Second-order perturbation theory made rigorous: a lower bound on the ³P° energy of Ti¹⁸⁺

In Ti¹⁸⁺, N = 4 electrons move around a fixed nucleus of charge Z = 22. In atomic units their nonrelativistic Hamiltonian is H = Σ h_i + Σ 1/r_ij, with h = −½∇² − Z/r and the second sum over the 6 pairs. We bound E, the lowest energy with total spin S = 1, orbital angular momentum L = 1 and odd parity, in the continuum and not just in a basis set. H conserves those and the z components of S and L, so we fix them all. States and levels of H always mean those of this sector. Working is shown rounded, but the final bounds have been verified in interval arithmetic from the exact integrals. Bounds on E are rounded outwards, and the windows between them come from the printed numbers. Some other working uses unrounded values, so its last digits may not match, and a number printed as zero may only be small.

Shells and pairs
The levels of h are −Z²/2n², which is −242 for the K shell (1s) and −60.5 for the L shell (2s and 2p). Call everything orthogonal to them external, or X. There h ≥ −Z²/18 = −26.89. The lowest occupation of the shells is K²L², with a one-electron energy of −(5/4)Z² = −605. Its only ³P° term comes from the configuration 1s² 2s 2p. Call it Φ. Here are the hydrogenic pair states ψ, with the mean number of pairs that Φ has in each. The last column is the squared norm of the part of ψ/r₁₂ in which both electrons are external.
pair | number | ⟨r₁₂⟩ | ⟨1/r₁₂⟩ | both external
1s² ¹S | 1 | 0.09943 | 13.75 | 92.7
1s2s ¹S | 1/2 | 0.2805 | 5.100 | 17.6
1s2s ³S | 3/2 | 0.2846 | 4.134 | 0.478
1s2p ¹P° | 1/2 | 0.2322 | 5.717 | 9.14
1s2p ³P° | 3/2 | 0.2446 | 4.966 | 2.12
2s2p ³P° | 1 | 0.4048 | 2.922 | 0.771

The upper bound
Summed over the pairs, the repulsion is 13.75 + (1/2)·5.100 + (3/2)·4.134 + (1/2)·5.717 + (3/2)·4.966 + 2.922 = 35.73, so the hydrogenic state has the energy −569.27. With Z − q in place of Z in its orbitals, it has −(5/4)(Z² − q²) + 1.624(Z − q). That is least at q = 0.650, and gives E ≤ −569.79. Hydrogenic orbitals with the separate charges 21.7 for 1s, 20.8 for 2s and 20 for 2p, made orthogonal in order of n, give E ≤ −570.15.

Floors under the other states
Bazley's inequality says that 1/r₁₂ ≥ Π(Π r₁₂ Π)⁻¹Π for any projector Π on pair states. For each pair we may choose Π according to where the other electrons are, since that commutes with everything that acts on the pair. Take Π to project on the KK, KL or LL pair states, whichever makes the number of K electrons 2. The resulting Hamiltonian conserves the occupation of the shells. With two K electrons, each pair within the K and L shells keeps a repulsion of 1/⟨r₁₂⟩. All other pairs keep nothing.

In K²LX, the K and L electrons must have spin 1/2. Of such terms, 1s² 2s ²S keeps the least repulsion, 10.06 + (1/2)·3.565 + (3/2)·3.513 = 17.11. In the same way, each other occupation that occurs in the sector has a floor under its energy.
occupation | one-electron energy ≥ | lowest term | repulsion kept | floor
K²LX | −571.39 | 1s² 2s ²S | 17.11 | −554.28
K²X² | −537.78 | 1s² ¹S | 10.06 | −527.72
KL³ | −423.50 | – | 0 | −423.50
KL²X | −389.89 | – | 0 | −389.89
KLX² | −356.28 | – | 0 | −356.28
L⁴ | −242.00 | – | 0 | −242.00
L³X | −208.39 | – | 0 | −208.39
L²X² | −174.78 | – | 0 | −174.78
Of the remaining occupations that symmetry doesn't rule out, KX³ has the lowest floor, −322.67.
Φ itself keeps a repulsion of 27.87, for an energy of −577.13. So far, then, E ≥ −577.14.

Treating Φ exactly
We needn't give up any repulsion in Φ. Let μ = ⟨Φ|H|Φ⟩ = −569.27, and let R = (H − μ)Φ be the residual. Divide the states orthogonal to Φ into parts, such that H is at least the operator that equals μ + g_c on part c, and let w_c be the squared norm of R in that part. For a state aΦ + Σ χ_c, completing the square in each χ_c gives
⟨H − μ + x⟩ ≥ x|a|² + Σ [2 Re(a⟨χ_c|R⟩) + (x + g_c)|χ_c|²] ≥ [x − Σ w_c/(x + g_c)]|a|².
So E ≥ μ − x whenever every x + g_c is positive and x ≥ Σ w_c/(x + g_c). This is the Feshbach–Schur, or Löwdin, bound. Each gap g_c is a floor less μ.

Since Φ is an eigenstate of Σ h_i, R is just the part of (Σ 1/r_ij)Φ that is orthogonal to Φ. Its weight in KLX² is (1/2)·17.6 + (3/2)·0.478 + (1/2)·9.14 + (3/2)·2.12 = 17.3. Its weight in K²LX can be estimated from the spherical mean Y(r) of the potential that an outer electron feels from the others. The external part of Y times its orbital has a squared norm of ⟨Y²⟩ less the part within K and L, which is 217.0 − 180.8 = 36.1 for 2s and 235.5 − 203.0 = 32.5 for 2p. That adds up to 68.6 over the outer electrons, and with exchange and the other moves it is 51.6. Its whole squared norm is the variance σ² = 206, and the lowest gap is g = 14.99. Temple's inequality would give x = σ²/g = 13.7. Our inequality with a single part needs x(x + 14.99) = 206, or x = 8.70. But not all of R lies at the lowest floor. With one part for each occupation, x = 3.37:
part | weight w | gap g | w/(x + g)
K²LX | 51.6 | 14.99 | 2.81
K²X² | 0.771 | 41.55 | 0.02
KL³ | 5.65 | 145.8 | 0.04
KL²X | 33.5 | 179.4 | 0.18
KLX² | 17.3 | 213.0 | 0.08
L⁴ | 0.282 | 327.3 | 0.00
L³X | 4.26 | 360.9 | 0.01
L²X² | 92.7 | 394.5 | 0.23

Step 1
We can divide a part further by the hydrogenic shell n of its external electrons, counting the continuum as n = ∞. Beyond shell n, each has h ≥ −Z²/2(n + 1)². At each step we try separating the next shell wherever we can, as far as n = 4 for one external electron and n = 3 for two.

Fixing the angular momentum l of a lone external electron fixes the parity of the others and limits their L, which can rule out their lowest term. In each part of K²LX that isn't yet divided by l, we try separating the l with the most weight among those that would raise the floor.

The Hamiltonian H′ behind the floors discards D = H − H′ ≥ 0, whose mean in Φ is Δ = 35.73 − 27.87 = 7.87. With P = |Φ⟩⟨Φ|, our bound amounts to dropping (1 − P)D(1 − P). If we drop (1 − τP)D(1 − τP) instead, R is multiplied by τ, and Φ loses (1 − τ)²Δ. Writing s = Σ w_c/(x + g_c), the condition becomes x ≥ (1 − τ)²Δ + τ²s, which at the best τ is x ≥ sΔ/(s + Δ).

Of the seven divisions that we try, we list the best two.
try | x falls by
separate n = 3 in K²LX | 0.74
separate l = 0 in K²LX | 0.07
use the discarded repulsion | 0.94
So we use the discarded repulsion. Then x = 2.44, with s = 3.53.

Step 2
Of the seven divisions that we try, we list the best three.
try | x falls by
separate n = 3 in K²LX | 0.43
separate l = 0 in K²LX | 0.04
separate n = 3 in L²X² | 0.01
So we separate n = 3 in K²LX. Then x = 2.01, with:
part | weight w | gap g | w/(x + g)
K²LX with n = 3 for X | 13.7 | 14.99 | 0.81
K²LX with n ≥ 4 for X | 37.9 | 26.75 | 1.32

Step 3
The floors don't need any repulsion in Φ. So where Π would put a pair's electron back in the L shell to make K²L², we can instead project on pairs with that electron in shell n = 3. The largest eigenvalue of r₁₂ is under 13.62/Z with a K partner and 16.81/Z with an L partner, so that shell's floor in K²LX rises by 22(2/13.62 + 1/16.81) = 4.54. But Φ then keeps only its KK repulsion, so Δ grows to 25.67.

Of the eight divisions that we try, we list the best three.
try | x falls by
separate l = 0 in K²LX with n = 3 for X | 0.01
separate n = 4 in K²LX | 0.10
separate l = 0 in K²LX with n ≥ 4 for X | 0.01
let the n = 3 electron of K²LX feel the repulsion | −0.27
So we separate n = 4 in K²LX. Then x = 1.90, with:
part | weight w | gap g | w/(x + g)
K²LX with n = 4 for X | 4.13 | 26.75 | 0.14
K²LX with n ≥ 5 for X | 33.8 | 32.20 | 0.99

Step 4
Of the eight divisions that we try, we list the best three.
try | x falls by
separate l = 0 in K²LX with n = 3 for X | 0.01
separate l = 0 in K²LX with n ≥ 5 for X | 0.01
separate n = 3 in L²X² | 0.01
let the n = 3 electron of K²LX feel the repulsion | −0.23
We keep a try only if it lowers x by at least 1.2%, before rounding. Here none does, so we stop.

The proof
Take x = 1.91. The lowest gap of any state is 14.99, so every x + g_c is positive, and Σ w_c/(x + g_c) = 13.712/16.900 + 4.1322/28.664 + 33.766/34.109 + 0.77070/43.458 + 5.6519/147.68 + 33.518/181.29 + 17.269/214.90 + 0.28208/329.18 + 4.2564/362.79 + 92.726/396.40 = 2.513. With Δ = 7.865, that makes sΔ/(s + Δ) = 1.905 ≤ x. So E ≥ μ − 1.91, with μ ≥ −569.27.

Result
−571.18 ≤ E ≤ −570.15. The window of 1.03 is 2.9% of the hydrogenic state's repulsion, where Bazley's inequality alone left 6.99.